The anatomy of a DQG certificate for the pentalene radical cation (C₈H₆⁺), (7e, 8o)

The model geometry is planar D2h, with these bond lengths in Å: C1–C2, C1–C8, C4–C5, C5–C6 1.41; C2–C3, C3–C4, C6–C7, C7–C8 1.40; C3–C7 1.49; C1–H1, C5–H4 1.08; C2–H2, C4–H3, C6–H5, C8–H6 1.08. Angles: C1–C2–C3 107°, H2–C2–C3 127°. H is the Coulomb Hamiltonian of 7 electrons in the 8 natural orbitals of a ²B₃u CASSCF/6-31G solution, with 23 inner orbitals (8 ag, 4 b₃g, 6 b₁u, 5 b₂u) kept full. This finite model is defined by its integrals in double precision, and its lower bounds say nothing about the continuum.

Orbitals (D2h labels; main atomic weights):
1 (b₃u): π(C–C); C2/C4/C6/C8 2p 42%, C3/C7 2p 41%
2 (b₂g): π(C–C); C2/C4/C6/C8 2p 52%, C1/C5 2p 48%
3 (b₁g): π(C–C); C2/C4/C6/C8 2p 64%, C3/C7 2p 36%
4 (b₃u): π(C3–C7); C1/C5 2p 55%, C3/C7 2p 41%
5 (au): nonbonding π; C2/C4/C6/C8 2p 100%
6 (b₂g): π*(C–C); C1/C5 2p 52%, C2/C4/C6/C8 2p 47%
7 (b₃u): π*(C–C); C2/C4/C6/C8 2p 56%, C1/C5 2p 27%
8 (b₁g): π*(C–C); C3/C7 2p 63%, C2/C4/C6/C8 2p 36%

The determinant Φ with occupations |22210000⟩ and unpaired spins up lies at −305.9863 hartree. E is H's lowest doublet eigenvalue, in millihartree (mEh) from there, and −E will be called the correlation energy. Which spin and symmetry blocks of the D, Q and G conditions carry the lower bound, and which squares hold its slack?

Energy bounds are rounded outwards (lower ones down, upper ones up). The gaps and percentages that follow come from the printed numbers, except the channels' shares in Φ and Ψ, which are rounded to add up to 100%.

⟨H⟩ is linear in the one- and two-electron density matrices (the moments), so its minimum under conditions that every state obeys is a lower bound, here certified in interval arithmetic. The minimizing moments are called the optimum. With annihilators a, occupations n = a†a and their total N, ⟨B†B⟩ ≥ 0 for any linear combination B of monomials aa (D), a†a† (Q) or a†a (G). For aaa (T1) or a†aa (T2), the three-electron terms cancel in ⟨B†B + BB†⟩ ≥ 0. T2′ is ⟨B†B + CC†⟩ ≥ 0, where C is of type a†aa and B adds single annihilators to it. The moments are averaged over the doublet (Φ's and Ψ's below, too), and obey the sum rules ⟨S²⟩ = 3/4 and ⟨X(N − 7)⟩ = 0 for X = 1 or a†a. So the 7 electrons form 15/2 singlet and 27/2 triplet pairs, and the 9 holes 12 and 24. The singlet operators are P(p,q) = (a_p↑a_q↓ + a_q↑a_p↓)/√2, P(p,p) = a_p↑a_p↓ and C(p,q) = (a†_p↑a_q↑ + a†_p↓a_q↓)/√2, and the triplets are represented by R(p,q) = a_p↑a_q↑ and M(p,q) = a†_p↑a_q↓. Each condition thus splits into a singlet and a triplet channel, which are matrices with a row for each operator.

Full CI (594 ²B₃u functions) gives a state Ψ with the leading weights |22210000⟩ 0.820, |22012000⟩ 0.040, |21210100⟩ 0.023, |21111010⟩ 0.016, |21121000⟩ 0.012, |12111100⟩ 0.010 and occupations 1.948, 1.892, 1.836, 1.009, 0.160, 0.067, 0.050, 0.039. Another doublet lies only about 50 mEh higher, so an optimum may resemble a mixture of states more than Ψ. Ψ proves E ≤ −112.02 and is numerically exact, so a lower bound's gap to that is its own slack. DQG gives E ≥ −157.4 in 0.3 s, a gap of 45.38 mEh, or 41% of the correlation energy.

The multipliers found write H − L = Σ w B†B, with L the bound and w ≥ 0 in mEh, up to the sum rules and the spin average. So in Φ the squares add up to −L = 157.4 mEh. These are the largest, with the leading terms of each normalized B (all such details are uncertified).
block | terms of B that annihilate Φ | its other terms | w | ⟨B†B⟩ in Φ | product
G singlet B₁u | 0.45 C(1,2) − 0.42 C(2,4) + 0.39 C(3,5) + … | −0.17 C(4,2) + 0.16 C(5,3) + 0.15 C(6,4) | 638 | 0.049 | 31.3
G singlet Ag | 0.54 C(1,4) + 0.50 C(3,8) + 0.37 C(4,7) + … | −0.20 C(2,2) + 0.15 C(4,1) + 0.14 C(7,4) + 0.12 C(8,3) + 0.11 C(1,1) + … | 316 | 0.042 | 13.3
G singlet B₂u | 0.53 C(1,3) + 0.40 C(4,8) + 0.39 C(2,5) + … | 0.13 C(8,4) + 0.12 C(5,2) + 0.07 C(4,3) − 0.05 C(7,3) + 0.03 C(8,1) | 459 | 0.029 | 13.3
G triplet B₁u | 0.72 M(2,7) − 0.58 M(1,6) + 0.23 M(5,8) + … | 0.15 M(5,3) + 0.09 M(4,2) − 0.07 M(6,4) − 0.07 M(7,2) + 0.06 M(6,1) | 293 | 0.035 | 10.3
That is 43% of the sum.

In Ψ they add up to the gap, and the bound would be exact if every B annihilated Ψ. These are the largest there.
block | terms of B that annihilate Φ | its other terms | w | ⟨B†B⟩ in Ψ | product
G singlet B₁u | 0.45 C(1,2) − 0.42 C(2,4) + 0.39 C(3,5) + … | −0.17 C(4,2) + 0.16 C(5,3) + 0.15 C(6,4) | 638 | 0.0082 | 5.23
G singlet B₂u | 0.53 C(1,3) + 0.40 C(4,8) + 0.39 C(2,5) + … | 0.13 C(8,4) + 0.12 C(5,2) + 0.07 C(4,3) − 0.05 C(7,3) + 0.03 C(8,1) | 459 | 0.0099 | 4.54
G singlet Ag | 0.54 C(1,4) + 0.50 C(3,8) + 0.37 C(4,7) + … | −0.20 C(2,2) + 0.15 C(4,1) + 0.14 C(7,4) + 0.12 C(8,3) + 0.11 C(1,1) + … | 316 | 0.011 | 3.48
G singlet B₃g | 0.54 C(2,3) + 0.43 C(1,5) + 0.41 C(3,6) + … | 0.10 C(5,1) + 0.09 C(6,3) − 0.06 C(8,2) − 0.05 C(5,4) | 188 | 0.012 | 2.26
That is 34% of the sum.

Each channel's share of those two sums, over all its squares before rounding, and the bound without it:
channel | rows | in Φ | in Ψ | E ≥ without it | factor on the gap
D singlet | 36 | 25% | 16% | −179.4 | ×1.48
D triplet | 28 | < 1% | 6% | −159.8 | ×1.05
Q singlet | 36 | 10% | 8% | −164.8 | ×1.16
Q triplet | 28 | < 1% | < 1% | −157.4 | ×1.00
G singlet | 64 | 43% | 46% | −527 | ×9.14
G triplet | 64 | 22% | 24% | −173.6 | ×1.36

Without the G singlet, the optimum violates G, for example on orbitals 1, 3 [π(C–C)], 5 [nonbonding π] and 6 [π*(C–C)]. Take B₁ = a†₅↑a₆↑ and B₂ = a†₁↑a₃↑.
rounded mean of | Ψ | optimum
B₁†B₁ = (1−n₅↑)n₆↑ = n₆↑ − n₅↑n₆↑ | 0.030 | 0.149
B₂†B₂ = (1−n₁↑)n₃↑ = n₃↑ − n₁↑n₃↑ | 0.024 | 0.033
B₁†B₂ = a†₆↑a₅↑a†₁↑a₃↑ = a†₁↑a†₆↑a₅↑a₃↑ | −0.004 | −0.171
In the last column the cross term's size exceeds the Cauchy–Schwarz limit √(0.149×0.033) = 0.070. For B = B₁ + B₂, ⟨B†B⟩ = 0.149 + 0.033 − 2×0.171 = −0.160, against 0.046 in Ψ.

Without the D singlet, the optimum violates D, for example on orbital 4 [π(C3–C7)]. For B = a₄↓a₄↑, B†B = n₄↑n₄↓ has the mean 0.022 in Ψ, but −0.039 in that optimum.

Without the G triplet, the optimum violates G, for example on orbitals 2 [π(C–C)] and 8 [π*(C–C)]. Take B₁ = a†₂↑a₂↓ and B₂ = a†₈↑a₈↓.
rounded mean of | Ψ | optimum
B₁†B₁ = (1−n₂↑)n₂↓ = n₂↓ − n₂↑n₂↓ | 0.036 | 0.014
B₂†B₂ = (1−n₈↑)n₈↓ = n₈↓ − n₈↑n₈↓ | 0.013 | −0.001
B₁†B₂ = a†₂↓a₂↑a†₈↑a₈↓ = a†₂↓a†₈↑a₈↓a₂↑ | −0.002 | −0.020
The last column's −0.001 for B₂ is already impossible, and the cross term makes it worse. For B = B₁ + B₂, ⟨B†B⟩ = 0.014 − 0.001 − 2×0.020 = −0.027, against 0.045 in Ψ.

Without the Q singlet, the optimum violates Q, for example on orbitals 2 [π(C–C)] and 4 [π(C3–C7)]. Take B₁ = a†₄↑a†₄↓ and B₂ = a†₂↑a†₂↓.
rounded mean of | Ψ | optimum
B₁†B₁ = (1−n₄↑)(1−n₄↓) = 1 − n₄↑ − n₄↓ + n₄↑n₄↓ | 0.013 | 0.115
B₂†B₂ = (1−n₂↑)(1−n₂↓) = 1 − n₂↑ − n₂↓ + n₂↑n₂↓ | 0.018 | 0.061
B₁†B₂ = a₄↓a₄↑a†₂↑a†₂↓ = a†₂↑a†₂↓a₄↓a₄↑ | −0.001 | −0.113
In the last column the cross term's size exceeds the Cauchy–Schwarz limit √(0.115×0.061) = 0.084. For B = B₁ + B₂, ⟨B†B⟩ = 0.115 + 0.061 − 2×0.113 = −0.050, against 0.029 in Ψ.

Without the D triplet, the optimum violates D, for example on orbitals 1, 3 [π(C–C)], 4 [π(C3–C7)] and 7, 8 [π*(C–C)]. Take B₁ = a₈↑a₁↑, B₂ = a₇↑a₃↑ and B₃ = a₈↑a₄↑.
rounded mean of | Ψ | optimum
B₁†B₁ = n₁↑n₈↑ | 0.014 | 0.012
B₂†B₂ = n₃↑n₇↑ | 0.015 | 0.011
B₃†B₃ = n₄↑n₈↑ | 0.008 | 0.003
B₁†B₂ = a†₁↑a†₈↑a₇↑a₃↑ | −0.005 | −0.012
B₁†B₃ = n₈↑a†₁↑a₄↑ | −0.002 | −0.007
B₂†B₃ = a†₃↑a†₇↑a₈↑a₄↑ | −0.003 | −0.008
For B = B₁ + B₂ + B₃, the last column gives ⟨B†B⟩ = 0.012 + 0.011 + 0.003 − 2×0.012 − 2×0.007 − 2×0.008 = −0.028, against 0.017 in Ψ.

Dropping a single symmetry block of G gives these lower bounds, and factors on the gap.
symmetry | rows | singlet | triplet
Ag | 18 | −191.3 (×1.75) | −167.2 (×1.22)
B₃g | 14 | −163.5 (×1.13) | −159.5 (×1.05)
B₁u | 16 | −409 (×6.54) | −164.5 (×1.16)
B₂u | 16 | −253.2 (×3.11) | −163.4 (×1.13)

Adding three-index channels to DQG, one at a time:
added | rows | E ≥ | gap closed | seconds
T1 doublet | 168 | −136.7 | 46% | 0.5
T1 quartet | 56 | −153.1 | 9.5% | 0.3
T2′ doublet | 520 | −119.13 | 84% | 2.6
T2′ quartet | 224 | −143.7 | 30% | 0.6
all four | 968 | −118.18 | 86% | 3.3